Delsarte–Yudin bounds for 39 pure states on ℂP² with the long-range repulsion −r

N = 39 pure states of a system with 3 levels act as classical particles. Unit vectors x and y have the distance r = √(1 − |⟨x,y⟩|²). The energy E sums −r over all 741 pairs, and E₀ is its minimum.

Bounds are rounded outwards (lower ones down, upper ones up). Gaps come from the printed bounds, and shares of the gap are rounded so that they add up.

With t = |⟨x,y⟩|², a pair has f(t) = −(1 − t)^(1/2). The zonal polynomials of ℂP² are P₁ = (3t − 1)/2, P₂ = (10t² − 8t + 1)/3, P₃ = (35t³ − 45t² + 15t − 1)/4, P₄ = (126t⁴ − 224t³ + 126t² − 24t + 1)/5, P₅ = (462t⁵ − 1050t⁴ + 840t³ − 280t² + 35t − 1)/6, … By the addition theorem, each structure factor S_k = 1 + (2/39) Σ_pairs P_k(t) is a sum of squares. For h = Σ c_k P_k,
E = 760.5 c₀ − 19.5 h(1) + Σ_pairs (f − h) + 19.5 Σ_(k≥1) c_k S_k,
so E₀ ≥ 760.5 c₀ − 19.5 h(1) if h ≤ f and c₁, c₂, … ≥ 0.

Where should h touch f? The uniform moments are ⟨t^j⟩ = 1/3, 1/6, 1/10, 1/15, 1/21, … If S₁ to S_m vanished, a particle's 38 partners would have Σ t^j = 39⟨t^j⟩ − 1 = 12, 11/2, 29/10, 8/5, 6/7, … up to j = m. Rule m, the Gauss or Radau quadrature for these sums, puts w partners at each root t of a polynomial. As f's derivatives are nonnegative, its Hermite interpolant there is an h ≤ f. Each has c_k ≥ 0, and proves E₀ ≥ 19.5 Σ w f. The last column is the rule's own 1 + Σ w P_(m+1)(t), which no real configuration can make negative. All entries are calculated from the unrounded t and w.
m | polynomial | t (w) | f(t) | lower bound | S_(m+1)
1 | 19t − 6 | 6/19 (38) | −0.8272 | −612.94 | −5.7
2 | t(24t − 11) | 0 (11.82), 11/24 (26.18) | −1.000, −0.7360 | −606.21 | −3.3
3 | 100t² − 68t + 7 | 0.126 (21.15), 0.554 (16.85) | −0.9346, −0.6682 | −605.0340 | −0.33
4 | t(35t² − 25t + 3) | 0 (2.17), 0.153 (19.87), 0.562 (15.97) | −1.000, −0.9205, −0.6621 | −604.9977 | 2.9
At m = 5, 35t³ + 75t² − 65t + 7 has a root outside (0, 1). Rule 4 has S₆ = 1.5, S₇ = −0.81, S₈ = 1.8, S₉ = 0.96, S₁₀ = 1.4.

For an explicit h of degree 4, round the nodes to 0, 0.15, 0.15, 0.55, 0.55 (doubled where h is tangent). Calculated unrounded and shown to 7 decimals, f's divided differences are
order 0: −1, −0.9219544, −0.9219544, −0.6708204, −0.6708204
order 1: 0.5203037, 0.5423261, 0.6278351, 0.745356
order 2: 0.1468163, 0.2137725, 0.2938022
order 3: 0.1217384, 0.2000742
order 4: 0.1424287
h = −1 + 0.5203037t + 0.1468163t(t − 0.15) + 0.1217384t(t − 0.15)² + 0.1424287t(t − 0.15)²(t − 0.55)
= −1 + 0.4992578t + 0.1370002t² + 0.000674t³ + 0.1424287t⁴
= −0.8011847 + 0.4495818 P₁ + 0.0962968 P₂ + 0.0290149 P₃ + 0.0056519 P₄.
Here f − h = t(t − 0.15)²(t − 0.55)² f⁽⁵⁾(ξ)/120 ≥ 0, h(1) = −0.2206393 and E₀ ≥ −604.999.

Rule 4 violates S₇ ≥ 0. Linear programs go further, with h ≤ f proved in interval arithmetic.
degree | k > 4 held at S_k ≈ 0 | nearest shells t (w) with w ≥ 0.01, uncertified | lower bound | next S_k ≤ −0.002 (k ≤ 18) | seconds
7 | 7 | 0.073 (8.93), 0.188 (13.41), 0.564 (15.67) | −604.9942 | – | 0.09

The best of 1000 numerical descents has, numerically, 23 kinds of site, with t from 0.008 to 0.676. Its verified energy gives −604.9942 ≤ E₀ ≤ −604.9451. Random positions average −592.80, so the correlation energy (the amount that the upper bound saves) is 12.15. Relative to the correlation energy, the gap is 66% at degree 1, 10% at 2, 0.73% at 3, 0.43% at 4 and 0.40% at 7.

Of the remaining gap of 0.0491, Σ (f − h) supplies 30.7% (all shares are uncertified, and from unrounded values). Here the trial's pairs are assigned to the relaxed optimum's nearest shell in t:
r | partners, relaxed | partners, trial | share of gap
0.660 | 15.7 | 16.21 | 28.3%
0.901 | 13.4 | 10.82 | 1.9%
0.963 | 8.93 | 10.97 | 0.5%
The S_k supply 69.3%. Forbidding P_k at degree 7 adds the last column to the relative gap. A 0 means zero within the solvers' tolerance.
k | c_k | relaxed S_k | trial S_k | share of gap | loss
1 | 0.450 | 0 | 4.2×10⁻⁷ | under 0.1% | 867%
2 | 0.0972 | 0 | 0.00070 | 2.7% | 55%
3 | 0.0300 | 0 | 0.0092 | 11.1% | 9.5%
4 | 0.00620 | 0 | 0.21 | 50.6% | 0.24%
5 | 0 | 3.0 | 2.8 | 0% | 0
6 | 0 | 1.0 | 0.75 | 0% | 0
7 | 0.000322 | 0 | 0.39 | 4.9% | 0.029%

No slack term can exceed the gap, so a ground state has every r ≥ 0.24 (by interval bounds on the last f − h; the trial's least is 0.569) and S₁ ≤ 0.0491/(19.5c₁) ≤ 0.0056.